Dicke model of 50 + 50 + 4 qubits

Qubits with Pauli matrices X, Y, Z form groups of N = 50, 50 and 4, and Σₛ sums over group s. They couple to an untruncated mode through q = a + a† and yₛ = ΣₛXᵢ/√Nₛ. In units of a's quantum,
H = a†a + 0.25Σ₁Zᵢ + 0.75Σ₂Zᵢ + Σ₃Zᵢ + 0.25qy₁ + 0.3qy₂ + 0.3qy₃.
Enclose the ground energy E over all spin sectors, and ⟨q²⟩.

Bounds and percentage ranges are rounded outwards (lower ends down, upper ends up), and product states' energies are rounded up. Gaps and percentage errors come from the printed numbers.

With |A|² = A†A, a†a = |a − a†|²/4 + q²/4 − 1/2, so the commuting coordinates x = (q, y₁, y₂, y₃) have the potential xᵀKx/4, with K = [1, 0.5, 0.6, 0.6; 0.5, 0, 0, 0; 0.6, 0, 0, 0; 0.6, 0, 0, 0]. The qubits' splittings are Δ = 0.5, 1.5, 2. If each group were an oscillator (Holstein–Primakoff), the squared frequencies would be the eigenvalues of diag(1, 0.5, 1.5, 2)(K + diag(0, 0.5, 1.5, 2)), so z⁴ − 7.5z³ + 15.6775z² − 7.93625z + 0.18 = 0 and z ≈ 0.0238, 0.706, 2.53, 4.24. The unrounded roots estimate E as (Σ√z − 5)/2 − 54 ≈ −54.1781. A product state with ⟨X⟩ = 0, 0, 0, and each mode in its best Gaussian state, gives E ≤ −54.0000. Ritz's method on 3185 permutation-symmetric states about it gives E ≤ −54.1718, a gain of C ≈ 0.172.

From below, subtract |A|²/4 for one operator A on each mode and each qubit, as if the ground state were a Gaussian in x.
For a: A = (a − a†) + 0.836q + 0.449y₁ + 0.271y₂ + 0.222y₃. Its commutator leaves (0.836 − 1)/2 = −0.082.
For a qubit of group 1: A = −icY + 0.715(X − y₁/√50) + (0.312q + 0.545y₁ − 0.047y₂ − 0.03y₃)/√50. Its own X has the weight 0.715 + (0.545 − 0.715)/50 = 0.7116, so c = 0.5/0.7116 ≈ 0.702642 makes the commutator supply 0.25Z. In the sum over the group, Σ(X − y/√N)² = N − y² and its cross terms cancel, so the group costs 50(c² + 0.715²)/4 ≤ 12.5617.
For a qubit of group 2: A = −icY + 1.227(X − y₂/√50) + (0.331q − 0.082y₁ + 1.195y₂ − 0.022y₃)/√50. Its own X has the weight 1.227 + (1.195 − 1.227)/50 = 1.22636, so c = 1.5/1.22636 ≈ 1.223132, and the cost is 50(c² + 1.227²)/4 ≤ 37.5198.
For a qubit of group 3: A = −icY + 1.433(X − y₃/√4) + (0.305q − 0.06y₁ − 0.025y₂ + 1.414y₃)/√4. Its own X has the weight 1.433 + (1.414 − 1.433)/4 = 1.42825, so c = 2/1.42825 ≈ 1.4003, and the cost is 4(c² + 1.433²)/4 ≤ 4.0144.
Let W's rows be the linear forms in x that end each A. What is left of K is
K + diag(0, 0.715², 1.227², 1.433²) − WᵀW = [0.001174, 0.000038, 0.000188, −0.00022; 0.000038, 0.002275, 0.000426, −0.000292; 0.000188, 0.000426, 0.001229, 0.000068; −0.00022, −0.000292, 0.000068, 0.003425].
That is positive semidefinite, with the nonzero pivots 0.0012, 0.0023, 0.0011, 0.0033, so E ≥ −0.082 − 12.5617 − 37.5198 − 4.0144 = −54.1779.

With more digits, and with parts of W left out:
restriction | lower bound | gap/C | time
no x in the mode's A (adiabatic) | −54.501 | 1.9 | 20 ms
W diagonal | −55.583 | 8.2 | 20 ms
no q in the qubits' A | −54.336 | 0.95 | 20 ms
no y in the mode's A | −54.349 | 1.0 | 20 ms
no restriction | −54.1744 | 0.015 | 20 ms
The oscillator estimate is too low by 2.1% to 3.7% of C.

Re-optimized squares give H + 0.01q² ≥ −54.1524 and H − 0.01q² ≥ −54.2006. Subtracting E ≤ −54.1718 and dividing shows 1.94 ≤ ⟨q²⟩ ≤ 2.88 in the ground state, where a's vacuum has 1.

With one thing changed, and C taken afresh in each row:
change | product state's ⟨X⟩ | its energy | oscillator estimate | E | gap/C
mode–qubit couplings × 0.25 | 0, 0, 0 | −54.0000000 | −54.0068446 | [−54.0068442, −54.0068428] | 2.0e-4
× 0.5 | 0, 0, 0 | −54.000000 | −54.028955 | [−54.028932, −54.028919] | 4.5e-4
× 0.75 | 0, 0, 0 | −54.00000 | −54.07326 | [−54.07307, −54.07295] | 0.0016
× 1.5 | 0.917, 0.677, 0.925 | −63.462 | unstable | [−63.633, −63.519] | 2.0
× 2 | 0.979, 0.885, 0.981 | −91.230 | unstable | [−91.348, −91.254] | 3.9
each N × 4 | 0, 0, 0 | −216.0000 | −216.1781 | [−216.1771, −216.1758] | 0.0074
each N × 20 | 0, 0, 0 | −1080.00000 | −1080.17805 | [−1080.17786, −1080.17709] | 0.0043